Thermal correlation of the spin-½ XXZ model on the two-sided comb at T = 30

The infinite two-sided comb has sites A, B and C in each cell (x). With a bare letter meaning cell 0, the bonds of type 1 are the translates of A–A(1); those of type 2 are the translates of A–B and A–C. Each site has Pauli matrices X, Y, Z, and H is the sum of −XᵢXⱼ − YᵢYⱼ − 3 ZᵢZⱼ over bonds of type 1 and −2 XᵢXⱼ − 2 YᵢYⱼ − 6 ZᵢZⱼ over bonds of type 2. Bound ⟨Z₁Z₂⟩, where spin 1 is on A and spin 2 is on B, in any equilibrium state at temperature T = 30 that has all of H's symmetries.

Bounds are rounded outwards (lower ones down, upper ones up), unless marked "about". Gaps come from the printed numbers.

In equilibrium no local operator a can lower the free energy, which gives the energy–entropy balance ⟨a†[H,a]⟩/T ≥ ⟨a†a⟩ ln(⟨a†a⟩/⟨aa†⟩). The right side is convex, and so at least its tangent (1 + t)⟨a†a⟩ − c⟨aa†⟩ whenever c ≥ eᵗ.

Number the nearby sites 3 = A(1), 4 = A(−1), 5 = C. Then [H, X₁] = 2iZ₁Y₃ + 2iZ₁Y₄ − 6iY₁Z₃ − 6iY₁Z₄ + 4iZ₁Y₂ − 12iY₁Z₂ + 4iZ₁Y₅ − 12iY₁Z₅ and [H, Z₁] = 2iY₁X₃ + 2iY₁X₄ − 2iX₁Y₃ − 2iX₁Y₄ + 4iY₁X₂ − 4iX₁Y₂ + 4iY₁X₅ − 4iX₁Y₅, and so on. Symmetry, with complex conjugation, reduces the averages needed below to m₁ = ⟨Z₁Z₂⟩, m₂ = ⟨X₁X₂⟩, m₃ = ⟨X₁X₃⟩, m₄ = ⟨Z₁Z₃⟩, m₅ = ⟨Z₂Z₃⟩ and m₆ = ⟨Z₂Z₅⟩. Each inequality is scaled to whole numbers.

For a lower bound:
a = Z₂ + iX₁Y₂ has ⟨a†a⟩ = 2 + 2m₂, ⟨aa†⟩ = 2 − 2m₂ and ⟨a†[H,a]⟩ = 8 + 4m₁ + 20m₂ + 4m₃ + 12m₄, and with t = 1/8, c = 17/15 gives 17 + 8m₁ − 231m₂ + 8m₃ + 24m₄ ≥ 0.
a = X₂ + iZ₁Y₂ has ⟨a†a⟩ = 2 − 2m₁, ⟨aa†⟩ = 2 + 2m₁ and ⟨a†[H,a]⟩ = −24 + 24m₁ + 24m₂ + 8m₃, and with t = −1/4, c = 11/14 gives −153 + 813m₁ + 168m₂ + 56m₃ ≥ 0.
The positive operator (1 − X₁X₃)(1 − Y₁Y₃) gives 1 − 2m₃ − m₄ ≥ 0.
Added with weights 3, 4, 63, these make −498 + 3276m₁ − 21m₂ + 122m₃ + 9m₄ ≥ 0. As no m exceeds 1 in size, m₁ ≥ 173/1638, about 0.106.

For an upper bound:
a = X₂ − iZ₁Y₂ has ⟨a†a⟩ = 2 + 2m₁, ⟨aa†⟩ = 2 − 2m₁ and ⟨a†[H,a]⟩ = 24 + 24m₁ + 8m₂ + 8m₃, and with t = 1/2, c = 5/3 gives 17 − 83m₁ + 4m₂ + 4m₃ ≥ 0.
a = X₂ − X₁ + iY₁Z₂ − iZ₁Y₂ has ⟨a†a⟩ = 4 + 4m₁, ⟨aa†⟩ = 4 − 4m₁ − 8m₂ and ⟨a†[H,a]⟩ = 64 + 88m₁ + 16m₂ + 16m₃ + 24m₄ + 24m₅ + 24m₆, and with t = 1/2, c = 5/3 gives 21 − 73m₁ − 96m₂ + 4m₃ + 6m₄ + 6m₅ + 6m₆ ≥ 0.
Added with weights 20, 1, these make 361 − 1733m₁ − 16m₂ + 84m₃ + 6m₄ + 6m₅ + 6m₆ ≥ 0. As no m exceeds 1 in size, m₁ ≤ 479/1733, about 0.276.

Imposing this for every a on k connected sites, at 12 equally spaced t up to ±0.6875, with stationarity and positive density matrices on k + 1 sites, is a semidefinite program. Gaps are relative to a 14-site cluster's uncertified 0.19.
k | shapes of k sites | unknown averages | m₁ ≥ | m₁ ≤ | gap | time
1 | 2 | 4 | −0.206 | 1.000 | 635% | 0.5 s
2 | 2 | 10 | 0.172 | 0.207 | 18% | 0.3 s
3 | 3 | 72 | 0.182 | 0.199 | 8.9% | 2 s

At k = 3, the range is [−0.951, 1.000] without the balance inequalities, [0.182, 0.277] with only the negative t, [0.150, 0.199] with only the positive t, and [0.179, 0.203] with four t up to ±0.5625. Leaving out stationarity changes neither end by as much as 0.001. At other temperatures, with the t spaced to suit, it is [0.048, 0.051] at T = 120, [0.096, 0.101] at T = 60, [0.322, 0.382] at T = 15 and [0.507, 0.656] at T = 15/2.